Counting the bound states of a Hulthén potential with exponential terms

A particle in three dimensions has H = −∇² + V with V = −2/(e^r − 1) − 4e^(−2r) (ħ²/2m = 1). How many levels E₀ < E₁ < … lie below the continuum among s states? Also enclose the highest of them.

Bounds are rounded outwards (lower ones down, upper ones up). Gaps and percentages come from the rounded numbers as printed.

All levels below are those among s states. On u = rψ, with u(0) = 0, H acts as −u″ + Vu. Put z = 1 − e^(−r) ∈ (0, 1), so that z′ = 1 − z and V = −2/z − 2 + 8z − 4z². The continuum starts at 0, which is also the min–max value of any level that doesn't exist.

The Hulthén potential V₀ = −3/z has levels eₙ = −(3 + (n + 1)²)²/(2n + 2)² while (n + 1)² < 3, and a continuum from −3. Since
  z(V − V₀ − 3) = 1 − 5z + 8z² − 4z³ = 4(1 − z)(z − 1/2)² ≥ 0
min–max gives E₁ ≥ −3 + 3 = 0. So there is at most one level among s states.

The state u = z e^(−ar) has ⟨zⁿ⁺¹⟩/⟨zⁿ⟩ = (n + 3)/(2a + n + 3), and kinetic energy a(a + 1). So ⟨H⟩ = a(a + 1) − 2(a + 1) − 2 + 24/(2a + 3) − 24/((a + 2)(2a + 3)), which has a minimum near a = 0.887, and a = 5/6 gives E₀ ≤ 55/36 − 11/3 − 2 + 36/7 − 216/119 = −3475/4284 < −0.811. That is below 0, so the count among s states is exactly one.

For real W(r), integrating ‖u′ + Wu‖² by parts gives H = A†A + U, with A = d/dr + W and U = V + W′ − W² (it is enough to treat u that vanish near r = 0). As A†A ≥ 0, E₀ ≥ inf U, and a number lies under U if the difference can be written with no negative term. With W = a/z + b, U = −(a² + a)/z² + (−2ab + a − 2)/z − b² − 2 + 8z − 4z², and inf U is largest near a = −1.00 and b = 2.00. For W = 2 − 1/z,
  W′ = 1/z² − 1/z and W² = 1/z² − 4/z + 4
  U = 1/z − 6 + 8z − 4z²
  z(U + 1) = 1 − 5z + 8z² − 4z³ = 4(1 − z)(z − 1/2)² ≥ 0
so E₀ ≥ −1.

So −1.000 ≤ E₀ ≤ −0.811, a gap of 23% of its binding energy. Numerically (uncertified) E₀ ≈ −0.8183. On the same scale the lower bound misses it by 22%, and the upper by 0.89%.